Classical Heisenberg spins on the diamond chain, with J₁ and J₁′

The infinite diamond chain has sites (0,1) of type A and (1,0), (1,2) of type B, repeated with period (2,0), with metric R² = 3x² + y². Each site has a classical unit vector S in three dimensions, and H = Σ J Sᵢ·Sⱼ, counting each pair once, with couplings labelled by symmetry class.

class | R² | example | pairs per site
1 | 4 | (0,1) to (1,0), A–B | 4/3
1′ | 4 | (1,0) to (1,2), B–B | 1/3

Bound the ground-state energy per site, E₀, for (J₁, J₁′) = (8, 1), (−6, 1), (4, 3) and (5, 1).

The Luttinger–Tisza method relaxes |S| = 1 on every site to ⟨|S|²⟩ = 1 on average. The energy is then a quadratic form in Fourier modes, so E₀ ≥ min λ(k), where λ is the lowest eigenvalue of Λ = ½ Σ J e^(ik·r), summed over the separations r from one sublattice to another. Here k·r = ux, and the sublattices are those of (0,1), (1,0) and (1,2). The nonzero upper entries are
Λ₁₂ = Λ₁₃ = J₁ cos u
Λ₂₃ = (1/2)J₁′

Symmetric points of the zone, with some exact eigenvalues, are:
k₁ = 0°: −J₁′/2, and two more
k₂ = 90°: −J₁′/2, 0, J₁′/2

For (8, 1), in terms of each class's mean C = ⟨Sᵢ·Sⱼ⟩, the energy per site is E = (32/3)C₁ + (1/3)C₁′ ≥ −11. A squared sum of the spins a, b, c, … of a cluster is never negative, and averaging it over the cluster's symmetry images constrains these means. Brackets give the classes of its pairs.
On the equilateral triangle a (1,0), b (0,1), c (1,2) [ab, bc in class 1; ac in 1′], ⟨|a + 2b + c|²⟩ = 6 + 8C₁ + 2C₁′, so L₁ = 3 + 4C₁ + C₁′ ≥ 0. So E + 31/3 = (1/3)L₁ + (28/3)(1 + C₁) ≥ 0.
In floating point, λ = −11.0665, −1/2 at the symmetric points. The least found is −11.0665, at k₁. That is weaker than the bound so far. The eigenvector at 0° would need |S|² in about the ratio 1 : 0.48 : 0.48 on the sublattices.
Lyons and Kaplan fix ⟨|S|²⟩ on each type of site, so a shift of Λ’s diagonal that sums to zero costs unit spins nothing. Adding 17/3 on A and −17/6 on B lifts the least λ to −31/3, at k₁.
Collinear spins at azimuth k·r + φ on the site at r (one φ for each sublattice), with k = 0°, φ = (0°, 180°, 180°), all at polar angle 90° (as whenever none is given), have C = (−1, 1) and E = −31/3. So E₀ = −31/3. Relative to the size of the upper bound, the gaps were 6.5% (bonds) and 0 (squares).

For (−6, 1), E = −8C₁ + (1/3)C₁′ ≥ −25/3.
On the sites of L₁, ⟨|2b − a − c|²⟩ = 6 − 8C₁ + 2C₁′, so L₂ = 3 − 4C₁ + C₁′ ≥ 0. So E + 23/3 = (1/3)L₂ + (20/3)(1 − C₁) ≥ 0.
Here λ = −8.2390, −1/2 at the symmetric points. The least found is −8.2390, at k₁. That is weaker than the bound so far. The eigenvector at 0° would need |S|² = (1.54, 0.73, 0.73) on the sublattices.
Adding 13/3 on A and −13/6 on B lifts the least λ to −23/3, at k₁.
Collinear spins with k = 0°, φ = (0°, 0°, 0°) have C = (1, 1) and E = −23/3. So E₀ = −23/3. The gaps were 8.7% (bonds) and 0 (squares).

For (4, 3), E = (16/3)C₁ + C₁′ ≥ −19/3. Better, E + 13/3 = L₁ + (4/3)(1 + C₁) ≥ 0.
Here λ = −4.9564, −3/2 at the symmetric points. The least found is −4.9564, at k₁. That is weaker than the bound so far. The eigenvector at 0° would need |S|² = (1.70, 0.65, 0.65) on the sublattices.
Adding 11/3 on A and −11/6 on B lifts the least λ to −13/3, at k₁.
Collinear spins with k = 0°, φ = (0°, 180°, 180°) have C = (−1, 1) and E = −13/3. So E₀ = −13/3. The gaps were 46% (bonds) and 0 (squares).

For (5, 1), E = (20/3)C₁ + (1/3)C₁′ ≥ −7. Better, E + 19/3 = (1/3)L₁ + (16/3)(1 + C₁) ≥ 0.
Here λ = −6.8255, −1/2 at the symmetric points. The least found is −6.8255, at k₁. That is weaker than the bound so far. The eigenvector at 0° would need |S|² = (1.5530, 0.7235, 0.7235) on the sublattices.
Adding 11/3 on A and −11/6 on B lifts the least λ to −19/3, at k₁.
Collinear spins with k = 0°, φ = (0°, 180°, 180°) have C = (−1, 1) and E = −19/3. So E₀ = −19/3. The gaps were 11% (bonds) and 0 (squares).